Handy–Bessis bounds for the potential 4/r + r⁴ (four dimensions, ℓ = 0)

A particle in four dimensions has H = p² + V(r), with V = 4/r + r⁴ and ħ = 2m = 1. Its angular momentum is ℓ = 0. Bound the lowest level of this sector, E₀.

Bounds, including derived ones, are rounded outwards (lower ones down, upper ones up). Widths come from the printed numbers.

The reduced radial function u obeys −u″ + Uu = Eu, with U = 0.75r⁻² + 4r⁻¹ + r⁴, and vanishes at the origin like r^(3/2). The lowest state has no node, so μₜ = ∫rᵗ Gu dr, with G = r^(3/2), are the moments of a positive measure. For a test function Gh, (H − E)Gh = GR with
  R = −h″ − 3r⁻¹h′ + (r⁴ + 4r⁻¹ − E)h.
At E = E₀, ∫GRu dr = 0. Taking h = rᵗ gives
  μₜ₊₄ − Eμₜ + 4μₜ₋₁ − t(t + 2)μₜ₋₂ = 0
With μ₀ = 1, in terms of E, μ₁, μ₋₁, μ₂ and μ₃,
  μ₄ = E − 4μ₋₁
  μ₅ = −4 + Eμ₁ + 3μ₋₁
  μ₆ = 8 − 4μ₁ + Eμ₂
  μ₇ = 15μ₁ − 4μ₂ + Eμ₃

Their Hankel matrix must be positive, also when weighted by r⁻¹. For instance,
  μ₂μ₄ − μ₃² = Eμ₂ − 4μ₂μ₋₁ − μ₃² ≥ 0
  μ₃μ₅ − μ₄² = −E² − 4μ₃ + 8Eμ₋₁ + Eμ₁μ₃ + 3μ₃μ₋₁ − 16μ₋₁² ≥ 0
Where that fails, some h has R > 0, which the integral above forbids at E₀. At E = 7,
  h = r² − 5r + 7
  h′ = 2r − 5
  h″ = 2
  R = r⁶ − 5r⁵ + 7r⁴ − 7r² + 39r − 77 + 43r⁻¹
R is positive for r > 0, with minimum 0.47 at r ≈ 1.13. As h > 0 too, the local energy E + R/h exceeds E, and E₀ > 7 (Barta).
At E = 10.6,
  h = r⁴ − 7r³ + 17r² − 15.3r + 2.56
  h′ = 4r³ − 21r² + 34r − 15.3
  h″ = 12r² − 42r + 34
  R = r⁸ − 7r⁷ + 17r⁶ − 15.3r⁵ − 8.04r⁴ + 78.2r³ − 232.2r² + 335.18r − 224.336 + 56.14r⁻¹
R is positive for r > 0, with minimum 0.049 at r ≈ 1.61. Here h changes sign at r ≈ 0.214 and 2.06. Kept only where h < 0, so that hR < 0, the test function is a trial state of energy below E, so E₀ < 10.6.
The table has the best bounds found as more moments are used, each with an exactly checked h. Diagonalization guides the search for E. The interval's width is relative to the first excitation energy in this sector, E₁ − E₀ ≈ 8.64.

moments up to | matrix size | E₀ | width | seconds
r⁴ | 3 | ≥ 4.9 | — | 0.01
r⁶ | 4 | ≥ 8.0 | — | 0.02
r⁸ | 5 | [8.4, 10.4] | 0.23 | 0.02
r¹⁰ | 6 | [9.53, 10.3] | 0.089 | 0.03
r¹² | 7 | [9.53, 9.678] | 0.017 | 0.03
r¹⁴ | 8 | [9.644, 9.676] | 0.0037 | 0.04
r¹⁶ | 9 | [9.6458, 9.6521] | 7.3×10⁻⁴ | 0.05
r²⁰ | 11 | [9.65048, 9.65073] | 2.9×10⁻⁵ | 0.07
r²⁴ | 13 | [9.650652, 9.6506609] | 1.0×10⁻⁶ | 0.1
r²⁸ | 15 | [9.65065769, 9.65065796] | 3.1×10⁻⁸ | 0.2

With moments up to r¹⁰: without the matrix weighted by r⁻¹, only E₀ ≥ 0.1 is found. Any positive factor may multiply both the measure and the test function, which changes the recursion. With moments up to r¹⁰, and factors scaled to the diagonalized state's size:

factor | E₀ | width
exp(−0.7r) | [9.38, 9.97] | 0.068
exp(−2r) | [9.40, 9.89] | 0.057
exp(−5r) | [9.0, 9.91] | 0.11
exp(−0.3r²) | [9.51, 9.74] | 0.027
exp(−0.7r²) | [9.617, 9.697] | 0.0093
exp(−2r²) | [8.1, 10.2] | 0.24

With the factor exp(−0.7r²),
  R = −h″ + (2.8r − 3r⁻¹)h′ + (r⁴ − 1.96r² + 5.6 + 4r⁻¹ − E)h
  μₜ₊₄ − 1.96μₜ₊₂ + [2.8(t + 2) − E]μₜ + 4μₜ₋₁ − t(t + 2)μₜ₋₂ = 0
At E = 9.4,
  h = r⁴ − 5.6r³ + 8r² − 1.4r + 3.7
  h′ = 4r³ − 16.8r² + 16r − 1.4
  h″ = 12r² − 33.6r + 16
  R = r⁸ − 5.6r⁷ + 6.04r⁶ + 9.576r⁵ − 4.58r⁴ − 19.016r³ − 39.252r² + 117.4r − 83.66 + 19r⁻¹
R is positive for r > 0, with minimum 0.11 at r ≈ 1.31. Also h > 0, so E₀ > 9.4.
At E = 9.72,
  h = r⁶ − 9r⁵ + 29r⁴ − 40r³ + 30r² − 22.2r − 4.7
  h′ = 6r⁵ − 45r⁴ + 116r³ − 120r² + 60r − 22.2
  h″ = 30r⁴ − 180r³ + 348r² − 240r + 60
  R = r¹⁰ − 9r⁹ + 27.04r⁸ − 22.36r⁷ − 14.16r⁶ − 28.72r⁵ + 57.82r⁴ + 303.312r³ − 802.388r² + 749.304r − 309.436 + 47.8r⁻¹
R is positive for r > 0, with minimum 0.14 at r ≈ 1.72. Here h changes sign at r ≈ 2.48, so E₀ < 9.72.

moments up to | E₀ with this factor | width | seconds
r⁴ | ≥ 8.1 | — | 0.01
r⁶ | [8.5, 10.4] | 0.22 | 0.02
r⁸ | [9.47, 9.92] | 0.052 | 0.02
r¹⁰ | [9.617, 9.697] | 0.0093 | 0.03
r¹² | [9.641, 9.6544] | 0.0016 | 0.03
r¹⁴ | [9.65031, 9.6523] | 2.3×10⁻⁴ | 0.04
r¹⁶ | [9.65040, 9.650695] | 3.4×10⁻⁵ | 0.05
r²⁰ | [9.6506532, 9.6506591] | 6.8×10⁻⁷ | 0.09
r²⁴ | [9.65065779, 9.65065791] | 1.4×10⁻⁸ | 0.1

E₀ is concave in the coefficient of r⁻¹ in V, with slope ⟨r⁻¹⟩. The same method gives E₀ ≥ 9.0501918 at 3.4 and E₀ ≥ 10.240299 at 4.6. The chords to E₀ ≤ 9.65065791 at 4 put ⟨r⁻¹⟩ in [0.982, 1.001], and diagonalization gives 0.992.

Let E* be the lowest level for ℓ = 1. With test functions r^(5/2) exp(−0.7r²) h,
  R = −h″ + (2.8r − 5r⁻¹)h′ + (r⁴ − 1.96r² + 8.4 + 4r⁻¹ − E)h
  μₜ₊₄ − 1.96μₜ₊₂ + [2.8(t + 3) − E]μₜ + 4μₜ₋₁ − t(t + 4)μₜ₋₂ = 0
  μ₄ = −8.4 + E − 4μ₋₁ + 1.96μ₂
  μ₅ = −4 − 11.2μ₁ + Eμ₁ + 5μ₋₁ + 1.96μ₃
  μ₆ = (−2790 + 1225E − 2500μ₁ − 4900μ₋₁ − 6349μ₂ + 625Eμ₂)/625
At E = 12.37,
  h = r⁴ − 5r³ + 6.7r² − 2.3r + 3.9
  h′ = 4r³ − 15r² + 13.4r − 2.3
  h″ = 12r² − 30r + 13.4
  R = r⁸ − 5r⁷ + 4.74r⁶ + 7.5r⁵ − 2.002r⁴ − 13.642r³ − 48.723r² + 134.491r − 105.083 + 27.1r⁻¹
R is positive for r > 0, with minimum 0.017 at r ≈ 1.41. Also h > 0, so E* > 12.37.
At E = 13,
  h = r² − 2r − 0.4
  h′ = 2r − 2
  h″ = 2
  R = r⁶ − 2r⁵ − 2.36r⁴ + 3.92r³ + 1.784r² + 7.6r − 18.16 + 8.4r⁻¹
R is positive for r > 0, with minimum 0.12 at r ≈ 0.896. Here h changes sign at r ≈ 2.18, so E* < 13.
Moments up to r²⁴ put E* in [12.46196604, 12.46196615], and E* − E₀ in [2.81130813, 2.81130836].